Where Temple's bound loses for ¹A₁g, ³Eu and ¹Eu in two electrons on four charges 3/2 (square, R = 1.5 bohr)

Two electrons move in the continuum around fixed point charges: X(1), X(2), X(3) and X(4) go round a square of side R, where R = 1.5. In atomic units Ĥ = h₁ + h₂ + 1/r₁₂, with h = −∇²/2 − (3/2)/r_X(1) − (3/2)/r_X(2) − (3/2)/r_X(3) − (3/2)/r_X(4). Energies omit the Coulomb energy among the centres, 4·(9/4)/1.5 + 2·(9/4)/2.1213 ≈ 8.121. The point group is D4h, with X(1) at (1.06, 0, 0), X(2) at (0, 1.06, 0), X(3) at (−1.06, 0, 0) and X(4) at (0, −1.06, 0). In each of the sectors ¹A₁g (totally symmetric), ³Eu (transforming like x) and ¹Eu, the levels are E₀ ≤ E₁ ≤ …, with each multiplet counted once. How is a trial function's residual spread over kinetic energy, and what does weighting it gain?

Bounds are rounded outwards (lower ones and ρ down, upper ones up), and gaps and percentages come from the printed numbers. Gaps, w and w·m are rounded up, and shares of ‖r‖² down.

Certified lower bounds on the levels of h include −4.433 (1a₁g), −3.478 (1eu), −2.585 (1b₁g), −2.071 (2a₁g) and −1.613 (2eu). Their sums bound the levels of Ĥ, as the repulsion is positive. Bazley's projection, 1/r₁₂ ≥ (Q r₁₂ Q)⁻¹ with Q spanned by the pairs of 37 orbitals, restores part of it:

sector | some low configurations without repulsion | Bazley's E₀ ≥ | Bazley's E₁ ≥
¹A₁g | (1a₁g)² −8.866, (1eu)² −6.956, 1a₁g 2a₁g −6.504 | −8.085 | −6.216
³Eu | 1a₁g 1eu −7.911, 1eu 1b₁g −6.063, 1a₁g 2eu −6.046 | −7.349 | −5.668
¹Eu | 1a₁g 1eu −7.911, 1eu 1b₁g −6.063, 1a₁g 2eu −6.046 | −7.066 | −5.654

For a normalized ψ of K symmetrized correlated Gaussians, λ = ⟨Ĥ⟩ is an upper bound and r = (Ĥ − λ)ψ is the residual. If λ < ρ ≤ E₁, then (Ĥ − E₀)(Ĥ − ρ) ≥ 0, which gives Temple's E₀ ≥ λ − ‖r‖²/(ρ − λ). Even with half its kinetic energy, h is certified to stay above −5.6. So with T the electrons' kinetic energy and any s > 0, Ĥ + c ≥ (T + s)/2 for c = 11.2 + s/2. Dividing the product by Ĥ + c discounts the residual's short wavelengths, and gives the weighted bound E₀ ≥ λ − μ(ρ + c)/(ρ − λ) for a certified μ ≥ 2⟨r|(T + s)⁻¹|r⟩. Both norms are rounded up far enough to cover the rounding of λ.

Both norms come from m(t) = ⟨r|exp(−tT)|r⟩, in which kinetic energies above about 1/t are damped: ‖r‖² = m(0), and μ must be at least 2∫exp(−st)m(t)dt over t > 0. That integrand is convex, so trapezoids overestimate it, and any μ ≥ Σ w·m will do. The weight w is exp(−st) times the lengths of the intervals beside t, with 2/s for the unbounded one. Each sector's first table has m for several bases, and that sum for the largest, all rounded up. Its second compares some smaller bases' gaps with their error, estimated by the height δ of their λ above the best one.

¹A₁g has ρ = −6.216, s = 2 and c = 12.2:

t | m, K = 8 | m, K = 32 | m, K = 128 | w | w·m
0 | 1.44 | 0.272 | 0.0367 | 5.00×10⁻⁶ | 1.84×10⁻⁷
5×10⁻⁶ | not computed | not computed | 0.00238 | 2.00×10⁻⁵ | 4.76×10⁻⁸
2×10⁻⁵ | not computed | not computed | 0.000875 | 9.50×10⁻⁵ | 8.32×10⁻⁸
0.0001 | not computed | 0.0328 | 0.000258 | 0.000480 | 1.24×10⁻⁷
0.0005 | 0.612 | 0.0104 | 8.29×10⁻⁵ | 0.00190 | 1.58×10⁻⁷
0.002 | 0.250 | 0.00360 | 3.26×10⁻⁵ | 0.00947 | 3.09×10⁻⁷
0.01 | 0.0616 | 0.00112 | 1.01×10⁻⁵ | 0.0471 | 4.76×10⁻⁷
0.05 | 0.0151 | 0.000245 | 2.09×10⁻⁶ | 0.172 | 3.60×10⁻⁷
0.2 | 0.00263 | 3.55×10⁻⁵ | 2.75×10⁻⁷ | 0.637 | 1.76×10⁻⁷
1 | 0.000146 | 3.48×10⁻⁶ | 1.37×10⁻⁸ | 0.244 | 3.35×10⁻⁹

The sum is at most 1.93×10⁻⁶. With μ = 1.93×10⁻⁶ and λ = −8.05744572 the gap is 1.93×10⁻⁶·5.984/1.84144572 ≤ 0.00000628, against Temple's 0.0367/1.84144572 ≤ 0.0200. So E₀ ∈ [−8.05745200, −8.05744572].

K | λ | δ | ‖r‖² | μ | Temple gap/δ | weighted gap/δ
2 | −8.009 | 0.0484 | 2.83 | 0.102 | 33 | 7.0
4 | −8.039 | 0.0184 | 2.04 | 0.0426 | 61 | 7.6
8 | −8.0527 | 0.00475 | 1.44 | 0.0115 | 165 | 7.9
16 | −8.05679 | 0.000656 | 0.587 | 0.00169 | 486 | 8.4
32 | −8.057372 | 7.37×10⁻⁵ | 0.272 | 0.000215 | 2004 | 9.5

³Eu has ρ = −5.668, s = 2 and c = 12.2:

t | m, K = 16 | m, K = 64 | m, K = 256 | w | w·m
0 | 1.13 | 0.185 | 0.0322 | 5.00×10⁻⁶ | 1.61×10⁻⁷
5×10⁻⁶ | not computed | not computed | 0.00121 | 2.00×10⁻⁵ | 2.42×10⁻⁸
2×10⁻⁵ | not computed | 0.0366 | 0.000433 | 9.50×10⁻⁵ | 4.12×10⁻⁸
0.0001 | not computed | 0.0112 | 0.000142 | 0.000480 | 6.82×10⁻⁸
0.0005 | 0.307 | 0.00406 | 5.66×10⁻⁵ | 0.00190 | 1.08×10⁻⁷
0.002 | 0.0989 | 0.00163 | 2.62×10⁻⁵ | 0.00947 | 2.49×10⁻⁷
0.01 | 0.0287 | 0.000498 | 9.48×10⁻⁶ | 0.0471 | 4.47×10⁻⁷
0.05 | 0.00812 | 0.000109 | 2.09×10⁻⁶ | 0.172 | 3.60×10⁻⁷
0.2 | 0.00158 | 1.48×10⁻⁵ | 2.73×10⁻⁷ | 0.637 | 1.74×10⁻⁷
1 | 8.28×10⁻⁵ | 6.91×10⁻⁷ | 9.66×10⁻⁹ | 0.244 | 2.36×10⁻⁹

The sum is at most 1.64×10⁻⁶. With μ = 1.64×10⁻⁶ and λ = −7.34125053 the gap is 1.64×10⁻⁶·6.532/1.67325053 ≤ 0.00000641, against Temple's 0.0322/1.67325053 ≤ 0.0193. So E₀ ∈ [−7.34125694, −7.34125053].

K | λ | δ | ‖r‖² | μ | Temple gap/δ | weighted gap/δ
4 | −7.308 | 0.0333 | 2.68 | 0.0659 | 49 | 7.9
8 | −7.3303 | 0.0110 | 1.55 | 0.0237 | 85 | 8.5
16 | −7.3387 | 0.00255 | 1.13 | 0.00588 | 265 | 9.0
32 | −7.34094 | 0.000311 | 0.507 | 0.000775 | 974 | 9.7
64 | −7.341217 | 3.35×10⁻⁵ | 0.185 | 8.75×10⁻⁵ | 3300 | 10

¹Eu has ρ = −5.654, s = 2 and c = 12.2:

t | m, K = 16 | m, K = 64 | m, K = 256 | w | w·m
0 | 1.19 | 0.236 | 0.0408 | 5.00×10⁻⁶ | 2.04×10⁻⁷
5×10⁻⁶ | not computed | not computed | 0.00245 | 2.00×10⁻⁵ | 4.90×10⁻⁸
2×10⁻⁵ | not computed | not computed | 0.000865 | 9.50×10⁻⁵ | 8.22×10⁻⁸
0.0001 | not computed | 0.0219 | 0.000248 | 0.000480 | 1.20×10⁻⁷
0.0005 | 0.397 | 0.00785 | 8.84×10⁻⁵ | 0.00190 | 1.68×10⁻⁷
0.002 | 0.156 | 0.00302 | 3.94×10⁻⁵ | 0.00947 | 3.74×10⁻⁷
0.01 | 0.0457 | 0.000957 | 1.40×10⁻⁵ | 0.0471 | 6.60×10⁻⁷
0.05 | 0.0124 | 0.000213 | 2.98×10⁻⁶ | 0.172 | 5.13×10⁻⁷
0.2 | 0.00250 | 2.89×10⁻⁵ | 3.66×10⁻⁷ | 0.637 | 2.34×10⁻⁷
1 | 0.000119 | 1.51×10⁻⁶ | 1.56×10⁻⁸ | 0.244 | 3.81×10⁻⁹

The sum is at most 2.41×10⁻⁶. With μ = 2.42×10⁻⁶ and λ = −7.0197436 the gap is 2.42×10⁻⁶·6.546/1.3657436 ≤ 0.0000116, against Temple's 0.0408/1.3657436 ≤ 0.0299. So E₀ ∈ [−7.0197552, −7.0197436].

K | λ | δ | ‖r‖² | μ | Temple gap/δ | weighted gap/δ
4 | −6.974 | 0.0457 | 2.84 | 0.0918 | 47 | 10
8 | −7.001 | 0.0187 | 2.17 | 0.0383 | 86 | 10
16 | −7.0159 | 0.00384 | 1.19 | 0.00874 | 228 | 11
32 | −7.01913 | 0.000614 | 0.531 | 0.00145 | 634 | 11
64 | −7.019679 | 6.46×10⁻⁵ | 0.236 | 0.000179 | 2675 | 13

At most 2.72 m(t) of ‖r‖² can lie at kinetic energies T < 1/t, so the rest lies higher. That share is shown for the largest basis, using a lower bound on its ‖r‖². The table also gives the factors by which the error and the two norms fall as K grows, and the enclosure's width relative to the ionization energy (the ion's ground energy, from a separate trial function, less this level's upper bound: −4.432 + 8.057 = 3.625 for ¹A₁g, −4.432 + 7.341 = 2.909 for ³Eu, −4.432 + 7.019 = 2.587 for ¹Eu).

sector | share of ‖r‖² | K | δ falls by | μ by | ‖r‖² by | width | seconds for the largest basis
¹A₁g | 1 − 2.72·0.00238/0.0366 ≥ 82% at T > 200000 | 8 → 32 | 64 | 53 | 5.3 | 0.00017% | 51
³Eu | 1 − 2.72·0.00121/0.0320 ≥ 89% at T > 200000 | 16 → 64 | 76 | 67 | 6.1 | 0.00022% | 91
¹Eu | 1 − 2.72·0.00245/0.0406 ≥ 83% at T > 200000 | 16 → 64 | 59 | 49 | 5.0 | 0.00045% | 81